Is the ground state in a magnetic field rotationally symmetric?

(a) A particle in the plane has H = −∇² − BL + B²r²/4 + v, with L its angular momentum, B = 6 and v = r⁴/4 + 2/r². Let E(m) be its lowest energy with L = m. Without a field the ground state has m = 0. Prove or refute that it still has.
(b) As in (a), with v = r⁴ + 2/r².
(c) As in (a), with v = 4r⁴ + 2/r².

Bounds are rounded outwards (lower ones down, upper ones up). Differences and percentages come from the rounded numbers as printed.

(a) For ψ = rᵐe^(imθ)f(r) with m ≥ 0, f is a radial function in 2m + 2 dimensions with V = v + B²r²/4 − mB, and E(−m) = E(m) + 2mB.

For m = 4, V = r⁴/4 + 9r² − 24 + 2/r². Take f = φ = e^(−3r²/2), so that f′/φ = −3r. Averaging over the normalized φ², ⟨rⁿ⁺²⟩/⟨rⁿ⟩ = (n + 10)/6, so ⟨1/r²⟩ = 3/4, ⟨r²⟩ = 5/3 and ⟨r⁴⟩ = 10/3. Then
  kinetic = ⟨9r²⟩ = 15
  potential = ⟨r⁴/4 + 9r² − 24 + 2/r²⟩ = 5/6 + 15 − 24 + 3/2 = −20/3
and E(4) ≤ 15 − 20/3 = 25/3 < 8.34.

For m = 0, V = r⁴/4 + 9r² + 2/r². For real W(r), integrating ‖ψ′ + Wψ‖² by parts gives H = A†A + U, with A = d/dr + W and U = V + div W − W², where div W = W′ + W/r (it is enough to treat ψ that vanish near r = 0). As A†A ≥ 0, E(0) ≥ inf U, and a number lies under U if the difference can be written with no negative term. With W = ar, U = r⁴/4 + (9 − a²)r² + 2a + 2/r², and inf U is largest near a = 1.76. For W = 2r,
  div W = 4 and W² = 4r²
  U = r⁴/4 + 5r² + 4 + 2/r²
  r²(U − 10) = r⁶/4 + 5r⁴ − 6r² + 2 = (9/2)(r² − 2/3)² + r⁶/4 + r⁴/2 ≥ 0
so E(0) ≥ 10.

So the claim is false. Uncertified, the levels for m = 0 to 5 are 14.707, 10.666, 9.106, 8.507, 8.316 and 8.340. The proved E(0) − E(4) ≥ 10 − 8.34 = 1.66 is 26% of the numerical difference.

(b) For m = 3, V = r⁴ + 9r² − 18 + 2/r². Take f = φ = r e^(−2r²), so that f′/φ = 1/r − 4r. Averaging over the normalized φ², ⟨rⁿ⁺²⟩/⟨rⁿ⟩ = (n + 10)/8, so ⟨1/r²⟩ = 1, ⟨r²⟩ = 5/4 and ⟨r⁴⟩ = 15/8. Then
  kinetic = ⟨16r² − 8 + 1/r²⟩ = 20 − 8 + 1 = 13
  potential = ⟨r⁴ + 9r² − 18 + 2/r²⟩ = 15/8 + 45/4 − 18 + 2 = −23/8
and E(3) ≤ 13 − 23/8 = 81/8 < 10.13.

For m = 0, V = r⁴ + 9r² + 2/r². With W = ar, U = r⁴ + (9 − a²)r² + 2a + 2/r², and inf U is largest near a = 1.83. For W = 2r,
  div W = 4 and W² = 4r²
  U = r⁴ + 5r² + 4 + 2/r²
  r²(U − 32/3) = r⁶ + 5r⁴ − 20r²/3 + 2 = (r² − 2/3)²(r² + 1/3) + 6(r² − 5/9)² ≥ 0
so E(0) ≥ 32/3 > 10.66.

So the claim is false. Uncertified, the levels for m = 0 to 5 are 15.303, 11.395, 10.179, 10.070, 10.486 and 11.220. The proved E(0) − E(3) ≥ 10.66 − 10.13 = 0.53 is 10% of the numerical difference.

(c) For m = 2, V = 4r⁴ + 9r² − 12 + 2/r². Take f = φ = r e^(−5r²/2), so that f′/φ = 1/r − 5r. Averaging over the normalized φ², ⟨rⁿ⁺²⟩/⟨rⁿ⟩ = (n + 8)/10, so ⟨1/r²⟩ = 5/3, ⟨r²⟩ = 4/5 and ⟨r⁴⟩ = 4/5. Then
  kinetic = ⟨25r² − 10 + 1/r²⟩ = 20 − 10 + 5/3 = 35/3
  potential = ⟨4r⁴ + 9r² − 12 + 2/r²⟩ = 16/5 + 36/5 − 12 + 10/3 = 26/15
and E(2) ≤ 35/3 + 26/15 = 67/5 = 13.4.

For m = 0, V = 4r⁴ + 9r² + 2/r². With W = br + a/r, U = 4r⁴ + (9 − b²)r² + 2b − 2ab + (2 − a²)/r², and inf U is largest near a = −1.41 and b = 3.76. For W = 11r/3 − 4/(3r),
  div W = 22/3 and W² = 121r²/9 − 88/9 + 16/(9r²)
  U = 4r⁴ − 40r²/9 + 154/9 + 2/(9r²)
  r²(U − 65/4) = 4r⁶ − 40r⁴/9 + 31r²/36 + 2/9 = (r² − 5/8)²(4r² + 13/24) + (1/72)(r² − 7/8)² ≥ 0
so E(0) ≥ 65/4 = 16.25.

So the claim is false. Uncertified, the levels for m = 0 to 4 are 17.121, 13.590, 13.319, 14.508 and 16.480. The proved E(0) − E(2) ≥ 16.25 − 13.4 = 2.85 is 75% of the numerical difference.